Sturmian bounds for H₅⁴⁺ as a piece of the face-centred cubic lattice

Nuclei 1–5, each of charge 1, are fixed at (0,1,1), (1,1,0), (2,1,1), (3,0,1) and (3,2,1), in units of 1.5/√2. An electron in ℝ³, at distances r₁, …, r₅ from them, has H = −½Δ − 1/r₁ − … − 1/r₅ in atomic units. We enclose its ground energy E.

Bounds are rounded outwards (lower ones down, upper ones up), and the ratios Mv/v up for E's lower bound and down for its upper one. Gaps and percentages of −E come from the printed bounds.

The point group Cs makes the sites within {4,5} equivalent. The table gives the distances Rᵢⱼ, the potential of the other charges Zⱼ, and ⟨H⟩ (rounded up) in each nucleus's own 1s orbital. Distances, overlaps and matrices are shown rounded, but used unrounded.
site | to 1 | to 2 | to 3 | to 4 | to 5 | Σ Zⱼ/Rᵢⱼ | 1s energy
1 | 0 | 1.5 | 2.12 | 3.35 | 3.35 | 1.73 | −2.12
2 | 1.5 | 0 | 1.5 | 2.60 | 2.60 | 2.10 | −2.42
3 | 2.12 | 1.5 | 0 | 1.5 | 1.5 | 2.47 | −2.70
4 | 3.35 | 2.60 | 1.5 | 0 | 2.12 | 1.82 | −2.20
Site 3 gives E ≤ −2.70, and merging all 5 units of charge gives E ≥ −12.5.

In the inner product of −½Δ + k²/2, k/rᵢ = Σₙ Pᵢₙ/n, where Pᵢₙ projects on the n² Sturmians of shell n about site i (hydrogen orbitals, all with exponent k). So H ≥ −k²/2 exactly when K = Σ ZᵢPᵢₙ/n is at most k (Birman–Schwinger). Past shell N, replacing 1/n by 1/(N+1) raises K and gives a lower bound on E, while replacing it by 0 gives an upper bound. As Σₙ Pᵢₙ = 1, either leaves a finite matrix.

For N = 1, K ≤ 2.5 + ½Σ ZᵢPᵢ₁, and that sum's nonzero eigenvalues are those of Mᵢⱼ = S(Rᵢⱼ)Zⱼ, with the overlap S(R) = (1+kR)e^(−kR). For a positive v, the top one lies between the least and greatest (Mv)ᵢ/vᵢ (Collatz–Wielandt). At k = 3.1, S(1.5) = 0.054, S(2.12) = 0.011, S(2.60) = 0.0029 and the rest are under 0.0005. Here are M, with its columns summed over equivalent sites, and a v:
M | 1 | 2 | 3 | 4,5 | v | Mv/v
1 | 1 | 0.054 | 0.011 | 0.001 | 1 | 1.066
2 | 0.054 | 1 | 0.054 | 0.006 | 1 | 1.114
3 | 0.011 | 0.054 | 1 | 0.108 | 1 | 1.173
4 | <0.001 | 0.003 | 0.054 | 1.011 | 1 | 1.068
So K ≤ 2.5 + 1.173/2 ≤ 3.1, and E ≥ −4.805.
For the upper bound, K ≥ Σ ZᵢPᵢ₁. At k = 1.65, S(1.5) = 0.292, S(2.12) = 0.136, S(2.60) = 0.073 and S(3.35) = 0.026. Here are M, with its columns summed over equivalent sites, and a v:
M | 1 | 2 | 3 | 4,5 | v | Mv/v
1 | 1 | 0.292 | 0.136 | 0.052 | 3 | 1.668
2 | 0.292 | 1 | 0.292 | 0.145 | 4 | 1.693
3 | 0.136 | 0.292 | 1 | 0.585 | 5 | 1.666
4 | 0.026 | 0.073 | 0.292 | 1.136 | 3 | 1.746
So K reaches 1.666 ≥ 1.65, and E ≤ −1.36125.

More shells, with k tuned, give these bounds in interval arithmetic. Only functions invariant under Cs are needed, as the ground state is positive.
N | functions | tail 5/(N+1) | lower | upper | gap/(−E) | time
1 | 4 | 5/2 | −4.68 | −1.40 | 112% | 50 ms
2 | 17 | 5/3 | −3.29 | −2.08 | 41% | 30 ms
3 | 44 | 5/4 | −3.02 | −2.59 | 15% | 40 ms
4 | 90 | 1 | −2.97 | −2.83 | 4.8% | 60 ms
6 | 259 | 5/7 | −2.941 | −2.914 | 0.92% | 0.1 s
8 | 564 | 5/9 | −2.936 | −2.924 | 0.41% | 0.5 s
12 | 1742 | 5/13 | −2.9329 | −2.9289 | 0.14% | 6.1 s
From N = 8 to 12 the gap falls like N^−2.7. The upper bound passes site 3's −2.70 by N = 4. An uncertified Ritz calculation in 251 Gaussians gives −2.9314.

A cut only misprices the weight beyond it. Here, uncertified, are the N = 12 trial state's weights ⟨Pᵢₙ⟩ in percent, the Gaussians' ⟨1/rᵢ⟩ = −∂E/∂Zᵢ, and the same derivative of the N = 2 lower bound.
site | n=1 | 2 | 3 | 4 | 5 | n>5 | ⟨1/rᵢ⟩ | at N=2
1 | 5.5 | 16.1 | 30.4 | 27.8 | 12.4 | 7.8 | 0.531 | 0.813
2 | 21.3 | 31.9 | 29.0 | 12.8 | 2.6 | 2.4 | 0.792 | 1.05
3 | 54.5 | 33.3 | 8.6 | 2.4 | 0.3 | 0.9 | 1.16 | 1.39
4 | 10.2 | 25.1 | 35.9 | 20.0 | 4.5 | 4.3 | 0.640 | 0.885
So ⟨−½Δ⟩ ≈ −2.931 + 0.531 + 0.792 + 1.16 + 2×0.640 ≈ 0.83. Cutting only some sites from 8 shells to 2 drops the lower bound from −2.936 to −3.087 for {4,5} (5.2% of −E), −3.041 for {1} (3.6%), −2.973 for {2} (1.3%) and −2.945 for {3} (0.31%).

Multiplying every length by t, at N = 8, with the nuclear repulsion U ≥ 4.975/t:
t | E | gap/(−E) | E + U at least
0.25 | [−6.9208, −6.9160] | 0.069% | 12.9
0.5 | [−4.6845, −4.6777] | 0.15% | 5.26
0.75 | [−3.5895, −3.5806] | 0.25% | 3.04
1 | [−2.936, −2.924] | 0.41% | 2.03
1.25 | [−2.501, −2.485] | 0.64% | 1.47
1.5 | [−2.190, −2.171] | 0.88% | 1.12
2 | [−1.780, −1.751] | 1.7% | 0.707
E rises with t (Lieb–Simon), so each row's lower bound holds out to the next, starting from −12.5 at t = 0. That keeps E + U above hydrogen's −0.5 for all t ≤ 2.